Finite-size gap criteria for a 4-state chain with a matrix-product ground state

On an infinite chain with the states |0⟩, |1⟩, |2⟩, |3⟩, Ω has amplitudes ⋯A(s₁)A(s₂)⋯, where
A(0) = [[0,0], [1,1]]
A(1) = [[1,2], [0,0]]
A(2) = [[1,1], [0,1]]
A(3) = [[0,1], [0,0]]
In H = Σhᵢ, each h projects 2 adjacent sites on the kernel of their density matrix in Ω. Bound the bulk gap Δ.

All bounds are rounded outwards (lower ones down, upper ones up). The percentage width comes from the printed bounds, as does the percentage after “at least”, which is rounded down.

The entries of A(s₁)A(s₂) give the 2-site states that occur in Ω:
(1,1): 2|10⟩ + |11⟩ + |12⟩ + |20⟩ + |21⟩ + |22⟩ + |30⟩
(1,2): 2|10⟩ + 2|11⟩ + 3|12⟩ + |13⟩ + |20⟩ + 2|21⟩ + 2|22⟩ + |23⟩ + |30⟩ + |32⟩
(2,1): |00⟩ + |01⟩ + |02⟩ + |20⟩
(2,2): |00⟩ + 2|01⟩ + 2|02⟩ + |03⟩ + |20⟩ + |22⟩
They span 4 of 16 dimensions. Products of length 1 span all 2×2 matrices and 2 sites have exactly 4 zero-energy states. So on any longer stretch those differ only by their end indices, and Ω is the infinite chain's only one. The range of h is the orthogonal complement, spanned by these vectors:
|31⟩
|33⟩
|01⟩ − |02⟩; |11⟩ − |21⟩; |13⟩ − |23⟩; |13⟩ − |32⟩; |00⟩ − |01⟩ + |03⟩; |03⟩ + |11⟩ − |22⟩; |11⟩ − |12⟩ + |13⟩; |11⟩ − |13⟩ − |30⟩; |00⟩ + |11⟩ − |13⟩ − |20⟩; |10⟩ − |11⟩ + |13⟩ − |30⟩

H² is H plus anticommutators, and only those of overlapping terms can be negative. Projectors obey {h₁,h₂} ≥ −c(h₁ + h₂), where c² is the largest eigenvalue x < 1 of h₁h₂. Its distinct blocks with such an x above 0:
On the 62 states connected to |000⟩ h₁ and h₂ have ranks 46 and 46; x = 0.509
So c ≤ 0.714: H² ≥ (1 − 2c)H has coefficient −0.428 and fails.

Finite-size criteria. Let εₘ be the least nonzero level of m consecutive terms. Here ε₄ ≥ 0.2555, so for weights wⱼ the translates of (Σwⱼhⱼ)² sum to at least ε₄(Σwⱼ)²H/4, by Cauchy–Schwarz. That sum counts the products of terms n apart with weight qₙ = Σwⱼwⱼ₊ₙ. Compared with q₁H², it lacks only products of commuting terms, which are ≥ 0, and h² = h bounds its excess.
Knabe's flat weights: w = (1, 1, 1, 1), q = (4, 3, 2, 1), so 3H² + H ≥ (4²/4)·0.2555H, and Δ ≥ 0.00733.
Gosset and Mozgunov's j(m + 1 − j): w = (2, 3, 3, 2), q = (26, 21, 12, 4), so 21H² + 5H ≥ (10²/4)·0.2555H, and Δ ≥ 0.0660.

The transfer map E(X) = ΣA(s)XA(s)ᵀ is [[2,3,3,6], [0,1,0,1], [0,0,1,1], [1,1,1,2]] on X₁₁,X₁₂,X₂₁,X₂₂. From x²(x − 1)(x − 5) = 0 its top eigenvalue is λ = 5, with left eigenvector L = [[2,3], [3,6]] and right R = [[10,1], [1,4]]. The next in modulus is 1, so the correlation length is 0.621.

One site has density matrix [[96,63,78,15], [63,60,69,18], [78,69,86,22], [15,18,22,8]]/250. A single mode Σₓe^(ikx)(Oₓ − ⟨O⟩)Ω is orthogonal to Ω, so Δ is at most its energy f/S, where f and S are the Fourier sums over all x of ⟨O₀†HOₓ⟩ and of the connected Cₓ = ⟨O₀†Oₓ⟩. Cₓ and S come from unrounded values. The 9 best distinct bounds from the |s⟩⟨t|, with k the best multiple of π/2 or π/3 for each O:
O | ⟨O⟩ | C₀, C₁, C₂ | f | k | S | Δ ≤
|0⟩⟨0| | 48/125 | 0.237, −0.0707, 96/15625 | 478/3625 − 0.0551 cos k | π | 0.390 | 0.480
|0⟩⟨1| | 63/250 | 0.176, 0.0373, 0.00706 | 526/3625 + (144/3625) cos k | 0 | 0.2677 | 0.691
|0⟩⟨2| | 39/125 | 0.247, 0.0539, 0.0102 | 0.1903 + 0.06505 cos k | 0 | 0.3786 | 0.675
|0⟩⟨3| | 3/50 | 71/2500, 21/2500, 3/2500 | 0.03012 + 0.007669 cos k | 0 | 241/5000 | 0.785
|1⟩⟨0| | 63/250 | 0.320, 0.0373, 0.00706 | 0.452 − 0.00894 cos k | 0 | 0.412 | 1.08
|1⟩⟨1| | 6/25 | 114/625, −6/625, 0 | 192/725 + (39/18125) cos k | π | 126/625 | 529/406
|1⟩⟨3| | 9/125 | 0.0268, −81/15625, 9/15625 | 24/625 − 0.00739 cos k | π | 0.0383 | 1.20
|2⟩⟨0| | 39/125 | 0.287, 0.0539, 0.0102 | 0.390 + 0.0295 cos k | 0 | 0.419 | 1.01
|2⟩⟨3| | 11/125 | 0.0243, −21/15625, 23/31250 | 0.0367 + (16/18125) cos k | π | 0.0282 | 1.28
Optimizing a plane wave of one tensor B that replaces the A's on 1, 2, 3, 4 sites (12, 48, 192, 768 parameters, 3 s) gives Δ ≤ 0.2397, 0.23691, 0.23688, 0.23688 at k = 0.

The lower bounds from each length follow. A semidefinite program also finds a γ for which H² − γH splits into positive m-term pieces and positive distant products, so Δ ≥ γ.
m | largest matrix | εₘ ≥ | Knabe | Gosset–Mozgunov | unknowns in the program | γ | seconds
2 | 62 | 0.2865 | none | none | 57 | 0.196 | 0.07
3 | 254 | 0.2655 | none | none | 1713 | 0.23651 | 4
4 | 1022 | 0.2555 | 0.00733 | 0.0660 | – | not run | 0.9

So 0.23651 ≤ Δ ≤ 0.23688, a width of 0.16% of the upper bound. The level ε₄ exceeds Δ by at least 7.8%.

Multiplying A(1) by t and rebuilding h gives these brackets, from γ on 3 terms and B on 3 sites:
t | correlation length | Δ
1/3 | 0.737 | 0.103 to 0.106
1/2 | 0.713 | 0.144 to 0.146
1 | 0.621 | 0.236 to 0.237
2 | 0.471 | 0.269 to 0.270
3 | 0.383 | 0.246 to 0.248
So t = 2 has a larger gap than t = 3, despite its longer correlation length.